Lower bounds from smaller clusters, for charges (−2, +6, −1, −3) of masses (3, 1, 1, 1) in a plane

Four point charges move in a continuous plane, with H = Σ pᵢ²/2mᵢ + Σᵢ<ⱼ qᵢqⱼ/rᵢⱼ and ħ = 1. Particles 1 to 4 have charges −2, +6, −1, −3 and masses 3, 1, 1, 1. E is the bottom of the spectrum, at zero total momentum. Labels such as 12 name groups of particles. Bound E by splitting H.

Bounds are rounded outwards (lower ones down, upper ones up). Gaps, and percentages of them, come from the printed numbers.

If H is split into pieces, E is at least the sum of their ground energies. An attraction −g/r with kinetic energy νk²/2, where the momentum k is conjugate to the separation, has the ground energy −2g²/ν. An isolated pair has ν = 1/mᵢ + 1/mⱼ:
attracting pairs | g | ν | energy alone
12 | 12 | 4/3 | −216
23 | 6 | 2 | −36
24 | 18 | 2 | −324

Drop the repulsions (13, 14, 34) and divide each particle's kinetic energy equally among its attractions. Rounded down, the pairs get ν₁₂ = 2/3; ν₂₃ = ν₂₄ = 4/3, so E ≥ −2[144/(2/3) + 36/(4/3) + 324/(4/3)] = −972.0. Better, particle 2 gives 0.6 to 12 and 0.4 to 24. Then ν₁₂ = 14/15; ν₂₃ = 1; ν₂₄ = 1.4, and E ≥ −2[144/(14/15) + 36/1 + 324/1.4] ≥ −843.5.

At zero total momentum p₁ can be eliminated, and any combination Σcₙpₙ with cⱼ − cᵢ = 1 (and c₁ = 0) is conjugate to the separation of i and j. A semidefinite program picks
k₁₂ = p₂ + 0.423p₃ + 0.637p₄, ν₁₂ = 1.139
k₂₃ = −0.098p₂ + 0.902p₃ − 0.027p₄, ν₂₃ = 1.381
k₂₄ = −0.313p₂ + 0.047p₃ + 0.687p₄, ν₂₄ = 1.841
To three decimals, Σνk² is 1.333p₂² + 1.331p₃² + 1.332p₄² + 0.665p₂·p₃ + 0.667p₂·p₄ + 0.665p₃·p₄, and twice the kinetic energy is 1.333p₂² + 1.333p₃² + 1.333p₄² + 0.667p₂·p₃ + 0.667p₂·p₄ + 0.667p₃·p₄. Unrounded, the latter minus the former is positive semidefinite. So E ≥ −2[144/1.139 + 36/1.381 + 324/1.841] ≥ −657.0.

A triple can also keep part of a repulsion. Each takes a positive part of the kinetic form, which fixes its three ν (rounded here, with their shares of the isolated values; the rest of each is spent in triples that lack that pair). Its energy is at least inf (hφ)/φ for its Hamiltonian h and any φ > 0 (Barta). Here log φ is a polynomial of 255 terms in compactified distances, and Bernstein expansions verify the infimum. With optimized shares:
123: potential −0.96/r₁₂ − 2.4/r₂₃ + 2/r₁₃, with ν₁₂ = 0.1077 (8.1%), ν₂₃ = 0.6194 (31%), ν₁₃ = 0.3911 (29%). Its pair 23 alone would have −18.60, and the triple is above −18.89.
124: potential −11.04/r₁₂ − 16.38/r₂₄ + 6/r₁₄, with ν₁₂ = 1.218 (91%), ν₂₄ = 1.817 (91%), ν₁₄ = 1.143 (86%). Its pair 24 alone would have −295.3, and the triple is above −398.64.
234: potential −3.6/r₂₃ − 1.62/r₂₄ + 3/r₃₄, with ν₂₃ = 0.8613 (43%), ν₂₄ = 0.1799 (9.0%), ν₃₄ = 0.6413 (32%). Its pair 23 alone would have −30.09, and the triple is above −31.85.
So E ≥ −18.89 − 398.64 − 31.85 ≥ −449.4.

From above, 200 correlated Gaussians give E ≤ −443.9, in ball arithmetic. Relative to that energy:
pieces | E ≥ | gap | seconds
pairs, equal shares | −972.0 | 119% | –
pairs, tuned shares | −843.5 | 90% | –
pairs, mixed momenta | −657.0 | 48% | 0.03
triples | −449.4 | 1.2% | 130
Thus −449.4 ≤ E ≤ −443.9, from the row for triples. Triples close 97% of the gap that pairs leave.

The rest is uncertified. The triples' own trial energies add up to −446.1, so up to about 60% of their gap comes from bounding them, and the rest from the splitting. With the repulsions dropped, the best triples would give about −641. In the Gaussian state the repulsion is 8.24 (13), 119 (14) and 12.2 (34), or 65% of the pairs' gap of 213.1. Each triple's mean in that state exceeds its bound. The last column is the loss, relative to |E|, of the best splitting without that triple and its copies.
triple | mean | excess, over all copies | loss without it
123 | −17.56 | 1.33 | 3.4%
124 | −396.39 | 2.25 | 35%
234 | −29.98 | 1.87 | 5.3%

The relaxations' optimal ⟨1/r⟩, beside the Gaussian state's:
pairs | coupling | pairs' optimum | triples' optimum | Gaussians
12 | −12 | 42.1 | 33 | 32.9
13 | +2 | dropped | 5.2 | 4.12
14 | +6 | dropped | 20 | 19.9
23 | −6 | 17.4 | 6.6 | 4.36
24 | −18 | 39.1 | 33 | 33.7
34 | +3 | dropped | 5.1 | 4.06